Magnetization steps of spins 1/2 on a 14-site fragment of the face-centred cubic lattice

All 14 sites have spin s = 1/2. H = Σ J Sᵢ·Sⱼ over 29 bonds:
J = 1 on 1–4, 1–8, 1–10, 1–12, 2–4, 2–5, 2–10, 2–11, 2–13, 3–5, 3–9, 3–11, 3–14, 4–6, 4–10, 4–12, 4–13, 5–7, 5–11, 5–13, 5–14, 6–12, 7–14, 8–10, 9–11, 10–12, 10–13, 11–13, 11–14
Bound the lowest energy E(S) of each total spin. With M the total Sᶻ, which M are provably the ground state's in H − hM?

Bounds on E(S) are rounded outwards (lower ones down, upper ones up), and the largest ε is rounded up. Gaps, steps and percentages come from the printed numbers.

The polarized state has E(7) = 29×0.25 = 7.25. A magnon Σ uᵢS⁻ᵢ lowers this by ε if εuᵢ = Σⱼ J sⱼ(uᵢ − uⱼ). Here Σⱼ J sⱼ is 2 on {1,3,12,14}, 2.5 on {2,13}, 3 on {4,5,10,11} and 1 on {6,7,8,9}, which leads to ε(ε − 3)(ε³ − 5ε² + (25/4)ε − 5/4)(ε³ − 7ε² + (57/4)ε − 29/4)²(ε³ − 7ε² + (57/4)ε − 35/4) = 0. The largest ε is the top root of ε³ − 7ε² + (57/4)ε − 35/4, just under 3.9587. Magnons are bosons whose hard cores and SᶻSᶻ repulsion (J > 0) only raise the energy, so E(7 − k) ≥ 7.25 − 3.9587k, and ε is the saturation field.

For S = 3, split H − (37/19)M into solvable pieces and their symmetry images, whose minima add up to a lower bound. S(A) sums the spins on the sites A, and a ⊗ b → c gives the sizes of two spins and of their sum. M′ is a piece's own M:
  (21/38) S₁·S₈ − (21/38)M′ is least at 1/2 ⊗ 1/2 → 0: (21/38)×(−3/4) − (21/38)×0 = −63/152; likewise S₃·S₉, S₆·S₁₂ and S₇·S₁₄
  (1/19) S₂·S₁₃ − (1/19)M′ is least at 1/2 ⊗ 1/2 → 0: (1/19)×(−3/4) − (1/19)×0 = −3/76
  (5/38) S₁·S(8,12) − (15/76)M′ is least at 1/2 ⊗ 1 → 1/2: (5/38)×(−1) − (15/76)×(1/2) = −35/152; likewise S₃·S(9,14), S₁₂·S(1,6) and S₁₄·S(3,7)
  (3/19) S₄·S(2,6) − (9/38)M′ is least at 1/2 ⊗ 1 → 1/2: (3/19)×(−1) − (9/38)×(1/2) = −21/76 [8 images]
  (6/19) S₄·S(1,2,6,13) is least at 1/2 ⊗ 2 → 3/2: (6/19)×(−3/2) = −9/19; likewise S₅·S(2,3,7,13), S₁₀·S(2,8,12,13) and S₁₁·S(2,9,13,14)
  (1/19) S₄·S(1,2,6,12,13) is least at 1/2 ⊗ 5/2 → 2: (1/19)×(−7/4) = −7/76; likewise S₅·S(2,3,7,13,14), S₁₀·S(1,2,8,12,13) and S₁₁·S(2,3,9,13,14)
  (1/19) S(1,4,12)² is least at spin 1/2: (1/19)×(3/4) = 3/76; likewise S(1,10,12)², S(3,5,14)² and S(3,11,14)²
  (3/19) S(1,8,10)² − (9/19)M′ is least at spin 1/2: (3/19)×(3/4) − (9/19)×(1/2) = −9/76; likewise S(3,9,11)², S(4,6,12)² and S(5,7,14)²
  (5/19) S(1,4,10,12)² − (10/19)M′ is least at spin 0: (5/19)×0 − (10/19)×0 = 0; likewise S(3,5,11,14)²
  (9/38) S(2,4,10,13)² − (9/19)M′ is least at spin 0: (9/38)×0 − (9/19)×0 = 0; likewise S(2,5,11,13)²
Bonds in several pieces get their full J: 10/19 + 6/19 + 2/19 + 1/19 = 1 on 1–4, 1–10; 21/38 + 6/19 + 5/38 = 1 on 1–8; 10/19 + 2×5/38 + 2×2/19 = 1 on 1–12; 9/19 + 6/19 + 3/19 + 1/19 = 1 on 2–4; 2×9/19 + 1/19 = 1 on 2–13; 2×6/19 + 2×3/19 + 1/19 = 1 on 4–6; 10/19 + 9/19 = 1 on 4–10 (and bonds equivalent by symmetry). The pieces' fields total 21/38 + 10/19 + 9/19 + 2×15/76 = 37/19 on 1, 3, 12, 14; 2×9/19 + 4×9/38 + 1/19 = 37/19 on 2, 13; 10/19 + 2×9/19 + 2×9/38 = 37/19 on 4, 5, 10, 11; 21/38 + 9/19 + 2×9/38 + 15/76 = 129/76 on 6, 7, 8, 9. The field missing on single spins costs at most 4×(1/4)×(1/2) = 1/2. Subtract the squares' s(s+1) terms, 93/19. The sum is −4×63/152 − 3/76 − 4×35/152 − 8×21/76 − 4×9/19 − 4×7/76 + 4×3/76 − 4×9/76 − 1/2 − 93/19 = −973/76, so at M = S, E(S) ≥ −973/76 + (37/19)S.

A moment bound minimizes ⟨H⟩ requiring only ⟨O†O⟩ ≥ 0 for spin polynomials O of a given degree (at degree 3, scalars and vectors on connected sites), and that S² acts as S(S+1) in the moments used. From degree 2 it also uses two facts about a sector's lowest state: ⟨[H, Sᵢ·Sⱼ×Sₖ]⟩ = 0, and ⟨[O, [H, O]]⟩ ≥ 0 for O = Σ c Sᵢ·Sⱼ. At S = 3 the sizes are 19 (<0.1 s), 379 (0.7 s) and 1411 (2 s) moments. Certified bounds on E(S), with the pieces retuned for each S:
S | multiplets | magnons ≥ | pieces ≥ | degree 1 ≥ | degree 2 ≥ | degree 3 ≥ | trial ≤
6 | 13 | 3.291 | 3.083 | −4.948 | 3.286 | 3.291 | 3.292
5 | 77 | −0.668 | −1.084 | −7.615 | −0.036 | 0.039 | 0.040
4 | 273 | −4.627 | −4.350 | −9.339 | −2.722 | −2.583 | −2.559
3 | 637 | −8.585 | −6.961 | −10.419 | −4.847 | −4.802 | −4.790
2 | 1001 | −12.544 | −8.050 | −11.059 | −5.934 | −5.730 | −5.648
1 | 1001 | −16.503 | −8.584 | −11.296 | −6.632 | −6.522 | −6.515
0 | 429 | −20.461 | −8.584 | −11.000 | −6.736 | −6.579 | −6.578

Relative to the spectrum's width, about 7.25 + 6.578 = 13.828, the worst gaps to the trial energies are 100% for magnons (at S = 0), 17% for pieces (at S = 2), 60% for degree 1 (at S = 6), 2.1% for degree 2 (at S = 2) and 0.59% for degree 3 (at S = 2).

M = S is lowest wherever its trial energy − hS is below the lower bound − hS′ of every other spin S′. That proves these steps below saturation:
  M = 0 between h = 0 and −6.522 + 6.578 = 0.056
  M = 1 between h = −6.515 + 6.579 = 0.064 and −5.73 + 6.515 = 0.785
  M = 3 between h = −4.79 + 5.73 = 0.94 and −2.583 + 4.79 = 2.207
  M = 4 between h = −2.559 + 4.802 = 2.243 and 0.039 + 2.559 = 2.598
  M = 5 between h = 0.04 + 2.583 = 2.623 and 3.291 − 0.04 = 3.251
  M = 6 between h = 3.292 − 0.039 = 3.253 and 7.25 − 3.292 = 3.958
The widest of these, at 3/7 of the full M, spans 32% of the saturation field. The table leaves M = 2 undecided.